Rotating before bounding: eight Pauli strings on five qubits

Each site has a spin ½ with Pauli matrices X, Y, Z, and a string is a product of these. Enclose the lowest eigenvalue E₀ of
  (a) H = Z₁ + 3Y₁ − 3Z₂Z₃ − X₂Z₅ + Y₃X₄ + 2X₄Z₅ + Z₁X₂Y₅ + Z₁Z₄Z₅
  (b) H = −Z₁ − 3Y₁ − 2Z₂Z₃ + X₂Z₅ + 2Y₃X₄ + X₄Z₅ + 3Z₁X₂Y₅ − 3Z₁Z₄Z₅

Bounds, including intermediate ones, are rounded outwards (lower ones down, upper ones up). Percentages come from the rounded numbers as printed.

(a) A sum Σ aP of mutually anticommuting strings squares to Σ a², so it is at least −√(Σ a²). Splitting the terms into such groups,
  Z₁ + 3Y₁ ≥ −√(1 + 9) = −√10
  −3Z₂Z₃ − X₂Z₅ + Z₁X₂Y₅ ≥ −√(9 + 1 + 1) = −√11
  2X₄Z₅ + Z₁Z₄Z₅ ≥ −√(4 + 1) = −√5
  Y₃X₄ ≥ −1
and E₀ ≥ −1 − √5 − √10 − √11 ≥ −9.7150.

A unitary U = exp(iθG/2) keeps the spectrum but changes this bound, so G and θ can be chosen to improve it. A string P that anticommutes with G becomes U†PU = cP + i·sPG, where c = cos θ and s = sin θ. G = Z₂X₃X₄ with c = 0.96, s = −0.28 sends
  −3Z₂Z₃ → −2.88Z₂Z₃ − 0.84Y₃X₄, −X₂Z₅ → −0.96X₂Z₅ + 0.28Y₂X₃X₄Z₅, Y₃X₄ → 0.96Y₃X₄ − 0.28Z₂Z₃, Z₁X₂Y₅ → 0.96Z₁X₂Y₅ − 0.28Z₁Y₂X₃X₄Y₅, Z₁Z₄Z₅ → 0.96Z₁Z₄Z₅ + 0.28Z₁Z₂X₃Y₄Z₅
and gives H′ = Z₁ + 3Y₁ − 3.16Z₂Z₃ + 0.12Y₃X₄ − 0.96X₂Z₅ + 0.28Y₂X₃X₄Z₅ + 2X₄Z₅ + 0.96Z₁X₂Y₅ − 0.28Z₁Y₂X₃X₄Y₅ + 0.96Z₁Z₄Z₅ + 0.28Z₁Z₂X₃Y₄Z₅.

Grouping again,
  Z₁ + 3Y₁ ≥ −3.163
  −3.16Z₂Z₃ − 0.96X₂Z₅ + 0.96Z₁X₂Y₅ ≥ −3.44
  0.12Y₃X₄ + 0.28Y₂X₃X₄Z₅ − 0.28Z₁Y₂X₃X₄Y₅ ≥ −0.414
  2X₄Z₅ + 0.96Z₁Z₄Z₅ + 0.28Z₁Z₂X₃Y₄Z₅ ≥ −2.237
so E₀ ≥ −9.254.

For an upper bound, use the original H and take these blocks side by side (unnormalized, with Z = 1 on ↑):
  3i|↑↑↑⟩ − 3i|↑↓↑⟩ + 5|↓↑↑⟩ − 4|↓↓↑⟩ on sites 1, 4 and 5, with ⟨Y₁⟩ = −54/59, ⟨Z₁⟩ = −23/59, ⟨X₄⟩ = ⟨X₄Z₅⟩ = −58/59, ⟨Z₅⟩ = 1, ⟨Z₁Y₅⟩ = 0, ⟨Z₁Z₄Z₅⟩ = −9/59
  3|↑↑⟩ + i|↑↓⟩ + |↓↑⟩ + 3i|↓↓⟩ on sites 2 and 3, with ⟨X₂⟩ = ⟨Y₃⟩ = 3/5, ⟨Z₂Z₃⟩ = 4/5
A term's mean is the product of its parts' means in the blocks. This gives ⟨H⟩ = −23/59 + 3·(−54/59) − 3·(4/5) − 3/5 + (3/5)·(−58/59) + 2·(−58/59) − 9/59 = −2609/295 ≤ −8.8440.

Hence −9.254 ≤ E₀ ≤ −8.8440, a gap of 4.6% of the trial energy's depth below the spectrum's mean (at 0). Numerically (uncertified) E₀ ≈ −8.9545, so the lower bound has 73% of the slack.

(b) Grouping the terms,
  −3Y₁ − 3Z₁Z₄Z₅ + 3Z₁X₂Y₅ ≥ −√(9 + 9 + 9) = −3√3
  −2Z₂Z₃ + 2Y₃X₄ ≥ −√(4 + 4) = −2√2
  −Z₁ + X₂Z₅ + X₄Z₅ ≥ −3 (term by term)
and E₀ ≥ −3 − 2√2 − 3√3 ≥ −11.0246.

G = Z₁Y₄ with c = 0.96, s = 0.28 sends
  −3Y₁ → −2.88Y₁ + 0.84X₁Y₄, 2Y₃X₄ → 1.92Y₃X₄ − 0.56Z₁Y₃Z₄, X₄Z₅ → 0.96X₄Z₅ − 0.28Z₁Z₄Z₅, −3Z₁Z₄Z₅ → −2.88Z₁Z₄Z₅ − 0.84X₄Z₅
and gives H′ = −Z₁ − 2.88Y₁ + 0.84X₁Y₄ − 2Z₂Z₃ + X₂Z₅ + 1.92Y₃X₄ − 0.56Z₁Y₃Z₄ + 0.12X₄Z₅ − 3.16Z₁Z₄Z₅ + 3Z₁X₂Y₅.
G = Y₂Z₃Z₅ with c = 0.96, s = 0.28 sends
  −2Z₂Z₃ → −1.92Z₂Z₃ − 0.56X₂Z₅, X₂Z₅ → 0.96X₂Z₅ − 0.28Z₂Z₃, 1.92Y₃X₄ → 1.8432Y₃X₄ − 0.5376Y₂X₃X₄Z₅, −0.56Z₁Y₃Z₄ → −0.5376Z₁Y₃Z₄ + 0.1568Z₁Y₂X₃Z₄Z₅
and gives H″ = −Z₁ − 2.88Y₁ + 0.84X₁Y₄ − 2.2Z₂Z₃ + 0.4X₂Z₅ + 1.8432Y₃X₄ − 0.5376Y₂X₃X₄Z₅ − 0.5376Z₁Y₃Z₄ + 0.1568Z₁Y₂X₃Z₄Z₅ + 0.12X₄Z₅ − 3.16Z₁Z₄Z₅ + 3Z₁X₂Y₅.

Grouping again,
  −Z₁ + 0.84X₁Y₄ ≥ −1.306
  −2.88Y₁ − 3.16Z₁Z₄Z₅ + 3Z₁X₂Y₅ ≥ −5.224
  −2.2Z₂Z₃ + 1.8432Y₃X₄ − 0.5376Z₁Y₃Z₄ ≥ −2.92
  0.4X₂Z₅ − 0.5376Y₂X₃X₄Z₅ + 0.1568Z₁Y₂X₃Z₄Z₅ ≥ −0.689
  0.12X₄Z₅ ≥ −0.12
so E₀ ≥ −10.259.

For an upper bound, use the original H and take these blocks side by side:
  7|↑↑↑⟩ + 2i|↑↑↓⟩ − 4|↑↓↑⟩ − 2i|↑↓↓⟩ + 3i|↓↑↑⟩ − 4i|↓↓↑⟩ on sites 1, 4 and 5, with ⟨Y₁⟩ = 37/49, ⟨Z₁⟩ = 24/49, ⟨X₄⟩ = −44/49, ⟨Z₅⟩ = 41/49, ⟨Z₁Y₅⟩ = 22/49, ⟨X₄Z₅⟩ = −36/49, ⟨Z₁Z₄Z₅⟩ = 20/49
  3|↑↑⟩ + 2i|↑↓⟩ − 2|↓↑⟩ − 3i|↓↓⟩ on sites 2 and 3, with ⟨X₂⟩ = −12/13, ⟨Y₃⟩ = 12/13, ⟨Z₂Z₃⟩ = 5/13
This gives ⟨H⟩ = −24/49 − 3·(37/49) − 2·(5/13) + (−12/13)·(41/49) + 2·(12/13)·(−44/49) − 36/49 + 3·(22/49)·(−12/13) − 3·(20/49) = −5833/637 ≤ −9.1569.

Hence −10.259 ≤ E₀ ≤ −9.1569, a gap of 12% of the trial energy's depth below the spectrum's mean (at 0). Numerically E₀ ≈ −9.5868, so the lower bound has 61% of the slack.